Barta's bound for the XXZ model on a hexagonal cupola

For 18 spins 1/2, H = Σ (−SᵢˣSⱼˣ − SᵢʸSⱼʸ + 2 SᵢᶻSⱼᶻ) over 30 bonds: the path 1–2–…–12, the path 13–14–…–18, 1–12, 1–13, 2–13, 3–14, 4–14, 5–15, 6–15, 7–16, 8–16, 9–17, 10–17, 11–18, 12–18, 13–18. Bound the lowest energy E with total Sᶻ = 0, and the step from E to the lowest energy with Sᶻ = 1.

Bounds are rounded outwards (lower ones down, upper ones up) unless marked “about”, and the stars' minima are rounded down. Errors and the step's range come from the printed bounds.

Every exchange element is −1/2, though the graph has odd loops, so E ≥ min Hψ/ψ for any ψ > 0 on the 48,620 configurations with 9 spins down. If a counts antiparallel bonds, ψ = 1 has Hψ/ψ = 15 − 1.5a. As a is at most 24 and averages 30×2×9×9/(18×17) = 270/17, −21 ≤ E ≤ −8.823.

Take ψ = tᵃ with t = 1.4. Exchanging an antiparallel bond's spins adds −½t^(the change in a) to the diagonal energy. The worst configuration at each a:
a | configurations | down spins of the worst | Hψ/ψ
24 | 36 | {1,3,5,7,9,11,13,15,17} | −9 − ½(3 + 12t⁻² + 6t⁻³ + 3t⁻⁴) ≥ −15.045
22 | 492 | {2,5,7,9,10,12,13,14,16} | −7 − ½(t² + 3 + 6t⁻¹ + 9t⁻² + 2t⁻³ + t⁻⁴) ≥ −14.414
21 | 984 | {1,3,5,7,9,10,11,13,15} | −6 − ½(t³ + 2t + 6 + t⁻¹ + 6t⁻² + 3t⁻³ + 2t⁻⁴) ≥ −14.467
20 | 2226 | {1,4,6,8,10,11,13,14,16} | −5 − ½(t² + 4t + 9 + 3t⁻² + 2t⁻³ + t⁻⁴) ≥ −14.540
19 | 4080 | {1,3,5,7,8,10,11,13,14} | −4 − ½(t³ + 2t² + 3t + 5 + 3t⁻¹ + 4t⁻² + t⁻⁴) ≥ −14.154
18 | 5428 | {1,2,5,7,9,10,13,14,16} | −3 − ½(t⁶ + t⁴ + 2t² + 1 + 4t⁻¹ + 7t⁻² + 2t⁻³) ≥ −14.725
17 | 6624 | {1,4,6,7,8,10,11,13,14} | −2 − ½(2t³ + 2t² + 5t + 8) ≥ −14.204
16 | 7608 | {1,2,5,7,9,10,13,14,15} | −1 − ½(t⁶ + t⁴ + 3t² + 4t + 2 + 2t⁻¹ + 2t⁻² + t⁻⁴) ≥ −14.781
15 | 7184 | {1,2,5,7,8,9,10,13,14} | −½(t⁶ + t⁴ + 2t³ + 2t² + 2t + 2 + 3t⁻¹ + 2t⁻²) ≥ −14.372
14 | 5520 | {1,2,6,8,9,10,13,14,15} | 1 − ½(t⁶ + t⁴ + 2t³ + 3t² + 4t + 3) ≥ −14.670
13 | 3768 | {1,2,5,6,8,9,10,13,15} | 2 − ½(4t⁴ + t³ + 5t² + 2t + 1) ≥ −13.856
12 | 2348 | {1,2,5,6,9,10,13,14,15} | 3 − ½(2t⁶ + 2t⁴ + 4t² + 4t) ≥ −15.092
11 | 1176 | {1,2,3,4,7,8,10,13,14} | 4 − ½(2t⁶ + 2t⁴ + t² + 3t + 2 + t⁻²) ≥ −11.707
10 | 612 | {1,2,3,5,6,9,13,14,15} | 5 − ½(2t⁶ + 2t⁴ + 2t + 4) ≥ −9.772
9 | 336 | {1,2,3,4,7,8,9,13,14} | 6 − ½(2t⁶ + 2t⁴ + 2t³ + 2t² + t) ≥ −10.776
8 | 132 | {1,2,3,4,7,8,13,14,16} | 7 − ½(t⁶ + 6t⁴ + t²) ≥ −9.270
7 | 48 | {1…7,13,14} | 8 − ½(t⁶ + t⁴ + t³ + 2t² + 2t) ≥ −2.418
6 | 12 | {2…7,13,14,15} | 9 − ½(2t⁴ + 2t² + 2t) ≥ 1.798
4 | 6 | {1…6,13,14,15} | 11 − ½(2t⁶ + 2t⁴) ≥ −0.372
So E ≥ −15.092. Raising t worsens the row a = 12, and lowering it a = 24. Numerically, those values of a hold 0.0049% and 21% of the true state's weight.

For comparison, a star of d bonds with Sᶻ = m has its lowest level at −Δ/4 − ½√((d+1)²/4 + (Δ² − 1)m²) if |m| ≤ (d − 1)/2, where Δ = 2 is the zz coupling. Its polarized states, at Δd/4, lie higher. H is half the sum of the stars of 3 and 4 bonds around every site, with the minima −0.5 − ½√(2² + 3×1²) and −0.5 − ½√(2.5² + 3×1.5²), so E ≥ ½(−12×1.823 − 6×2.303) = −17.847.

The eigenvector certifies −13.35596 ≤ E ≤ −13.35595. Barta's and Rayleigh's bounds, each optimized, with parameters counted after symmetry and errors relative to that upper end:
  tᵃ (1 parameter, 0.1 s): −15.052 (13%) and −12.999 (2.7%)
  a factor per bond (4 parameters, 0.1 s): −14.711 (10%) and −13.062 (2.2%)
  + pairs at distance 2 (8 parameters, 0.2 s): −14.400 (7.8%) and −13.226 (0.97%)
  + all pairs (16 parameters, 0.2 s): −14.037 (5.1%) and −13.308 (0.36%)
Rayleigh's best t is about 1.611, and at its unrounded value Barta's bound is about −29.6.

With 8 spins down, such functions give [−13.672, −12.86]. So by them alone the step lies between −13.672 + 13.308 = −0.364 and −12.86 + 14.037 = 1.177, which doesn't even show its sign. That sector's eigenvector certifies [−12.90765, −12.90764], and the two eigenvectors narrow the difference to [0.4483, 0.44832].